XY chain of three spins with a uniform cavity mode

With Pauli matrices X, Y, Z, and no cut-off on the quanta, whose energy is the unit,
H = h + a†a + gV(a + a†), g = 0.5,
h = 0.25(X₁ + X₂ + X₃) + X₁X₂ + Y₁Y₂ + X₂X₃ + Y₂Y₃,
V = Z₁ + Z₂ + Z₃.
Enclose the lowest energy E.

Bounds are rounded outwards (lower ones down, upper ones up). Gaps come from the printed numbers.

h has the lowest level −3.061. With |A|² = A†A, dropping |a + gV|² leaves h − 0.25V² ≥ −3.314, where
V² = 3 + 2(Z₁Z₂ + Z₁Z₃ + Z₂Z₃).
The bound ignores the commutators
C = [h, V] = −0.5i(Y₁ + Y₂ + Y₃),
D = [V, C] = −X₁ − X₂ − X₃,
C†C = 0.75 + 0.5(Y₁Y₂ + Y₁Y₃ + Y₂Y₃).

Eigenstates have ⟨[H, Va]⟩ = ⟨(C − V)a − gV²⟩ = 0. Adding cg times this and its adjoint turns the square into |a + g(1 − c)V − gcC|², and leaves h − g²[(1 + c²)V² − c(1 − c)D + c²C†C]. Its lowest level, a lower bound on E for any c, is at least −3.296 at c = 0.1, −3.291 at 0.15, −3.289 at 0.2, −3.290 at 0.25 and −3.294 at 0.3 (near the best of eleven values tried, 8 ms in all). For c = 0.2 the operator is
h − 0.26V² + 0.04D − 0.01C†C = −0.7875 + 0.21(X₁ + X₂ + X₃) + X₁X₂ + X₂X₃ + 0.995(Y₁Y₂ + Y₂Y₃) − 0.52(Z₁Z₂ + Z₁Z₃ + Z₂Z₃) − 0.005Y₁Y₃.

The adiabatic bound works with the coordinate q = (a + a†)/2 instead. The zero-point energy of an oscillator of frequency κ gives a†a ≥ (1 − κ²)q² − (1 − κ)/2, and what is left can be minimized at each q. The lowest level of h + qV is concave in q, so it lies above its chords, and its slope is at most 3 in size. At q = 0, ±0.25, …, ±1.75 it is at least −3.061, −3.172, −3.384, −3.619, −3.863, −4.117, −4.557, −5.287. With κ = 0.5 the worst piece is −2.914 − 0.94q + 0.75q² − 0.25, at q ≈ 0.627, so E ≥ −3.459. A finer and wider grid gives −3.457 at κ = 0.5, and a coherent state at q = 0.4375 gives E ≤ −3.135.

Ritz gives −3.216 with 1 quantum, −3.2395 with 2, −3.242779 with 4 and −3.2428360 with 8. From below, E ≥ x if every 8×8 pivot Fₙ = h + n − x − (n + 1)g²VFₙ₊₁⁻¹V is positive, where a completed square shows Fₙ ≥ n/2 for large n. With that and Ritz at 20 quanta, E is in [−3.2428363, −3.2428362] (30 ms). Relative to the shift from h's level (≈ 0.182) the gaps are 39% (square), 25% (commutator) and 118% (adiabatic).

uncertified means | h | V² | D | C†C
lowest level at c = 0 | −3.06 | 1.03 | 0.96 | 0.30
at c = 0.2 | −3.06 | 1.03 | 0.96 | 0.31
Ritz state, with ⟨a†a⟩ ≈ 0.15 | −3.01 | 1.02 | 0.74 | 0.29

As g varies, with the lower bounds on the left:
g | square | commutator (c) | adiabatic (κ) | E | coherent state
0.125 | −3.077 | −3.075 (0.2) | −3.095 (0.94) | [−3.072, −3.071] | −3.060
0.25 | −3.124 | −3.118 (0.2) | −3.182 (0.8) | [−3.105, −3.104] | −3.060
0.375 | −3.203 | −3.189 (0.2) | −3.306 (0.65) | [−3.161, −3.160] | −3.065
0.5 | −3.314 | −3.289 (0.2) | −3.457 (0.5) | [−3.243, −3.242] | −3.135
0.75 | −5.093 | −5.092 (0.01) | −5.571 (0.05) | [−5.084, −5.083] | −5.080
1 | −9.019 | −9.019 (0.01) | −9.511 (0.05) | [−9.014, −9.013] | −9.012